Borromean windows of AABB and its parts, in soft-core wells

Particles move in the three-dimensional continuum at zero total momentum, with H = Σkᵢpᵢ² + gΣxᵢⱼ v(rᵢⱼ), p = −i∇ and v(r) = 1.5 exp(−(r/0.7)²) − exp(−r²). Here k = ħ²/2m is 1 for A and 1/3 for B, and x is 1.2 for AA, 1 for AB and 0.5 for BB. Like particles are bosons. For AAB, ABB and AABB, numbered as written, bound the critical g above which H has negative spectrum. Which can be bound while none of their parts is?

Bounds are rounded outwards (lower ones down, upper ones up), which can only narrow a proved window. The table's ratios come from the printed bounds, and are also rounded outwards.

Counting nodes at zero energy shows that p² + gv first binds at g₀ ∈ [7.2314, 7.2315]. So a pair binds at g₀(kᵢ + kⱼ)/x, which is in [12.052, 12.053] for AA, [9.641, 9.642] for AB and [9.641, 9.642] for BB.
If the kinetic energy T is at least Σaᵢⱼpᵢⱼ², with each pᵢⱼ conjugate to rᵢⱼ, then H ≥ 0 for g ≤ g₀ min(a/x). The naive shares (kᵢ + kⱼ)/(number of bodies − 1) drop each pair's overall motion, and Hall and Post's (kᵢ + kⱼ)(mᵢ + mⱼ)/Σm do not. Better still, take a simplex with squared edges Dᵢⱼ, put (Dⱼₗ − Dᵢₗ)/2Dᵢⱼ of each spectator's pₗ into pᵢⱼ, match T whenever pᵢ = −pⱼ and the rest vanish, and tune D until a is nearly proportional to x. Shares and their equations are exact rationals, used unrounded, and decimals of a/x are rounded down. In the other direction, a trial state has negative energy above g = ⟨T⟩/⟨−Σxv⟩.

AAB. For AA and AB, the naive a/x = (5/6, 2/3) gives 4.820, and Hall and Post's (2/3, 16/15) gives 4.820. Edges D₁₂ = 31 and D₁₃ = 23 give p₁₂ = (p₁ − p₂)/2 and p₁₃ = (p₁ − p₃)/2 − (4/23)p₂. Matching needs
a₁₂ + 0.9083 a₁₃ ≈ 2
(1/4) a₁₂ + 1.1063 a₁₃ ≈ 1.333
so T ≈ 1.139 p₁₂² + 0.9478 (p₁₃² + p₂₃²). Now a/x ≥ (0.9492, 0.9477), and nothing binds up to 6.853.

ABB. For AB and BB, the naive a/x = (2/3, 2/3) gives 4.820, and Hall and Post's (16/21, 8/7) gives 5.509. Edges D₁₂ = 11 and D₂₃ = 8 give p₁₂ = (p₁ − p₂)/2 − (3/22)p₃ and p₂₃ = (p₂ − p₃)/2. Matching needs
(170/121) a₁₂ + (1/4) a₂₃ = 4/3
(32/121) a₁₂ + a₂₃ = 2/3
so T = (847/972) (p₁₂² + p₁₃²) + (106/243) p₂₃². Now a/x ≥ (0.8713, 0.8724), and nothing binds up to 6.300.

AABB. For AA, AB and BB, the naive a/x = (5/9, 4/9, 4/9) gives 3.213, and Hall and Post's (5/12, 2/3, 1) gives only 3.013. Edges D₁₂ = 78, D₁₃ = 59 and D₃₄ = 41 give p₁₂ = (p₁ − p₂)/2, p₁₃ = (p₁ − p₃)/2 − (19/118)p₂ − (9/59)p₄ and p₃₄ = (p₃ − p₄)/2. Matching needs
a₁₂ + 1.7478 a₁₃ ≈ 2
(1/4) a₁₂ + 1.5408 a₁₃ + (1/4) a₃₄ ≈ 1.333
0.4829 a₁₃ + a₃₄ ≈ 0.6667
so T ≈ 0.8148 p₁₂² + 0.6781 (p₁₃² + p₁₄² + p₂₃² + p₂₄²) + 0.3392 p₃₄². Now a/x ≥ (0.6790, 0.6781, 0.6784), and nothing binds up to 4.903.

Sums of correlated Gaussians (their number and time in brackets) give upper bounds. The last column is the critical g relative to the g at which one of the cluster's pairs first binds, so it is at most 1.
cluster | critical g ≥ | ≤, small basis | ≤, large basis | ratio
AAB | 6.853 | 8.283 (8, 0.1 s) | 8.183 (32, 1.0 s) | [0.710, 0.849]
ABB | 6.300 | 7.629 (8, 0.1 s) | 7.544 (32, 0.9 s) | [0.653, 0.783]
AABB | 4.903 | 6.277 (10, 0.4 s) | 6.227 (48, 9.1 s) | [0.508, 0.646]
AAB is bound with no bound part for 8.183 < g ≤ 9.641. ABB is bound with no bound part for 7.544 < g ≤ 9.641. AABB is bound with no bound part for 6.227 < g ≤ 6.300.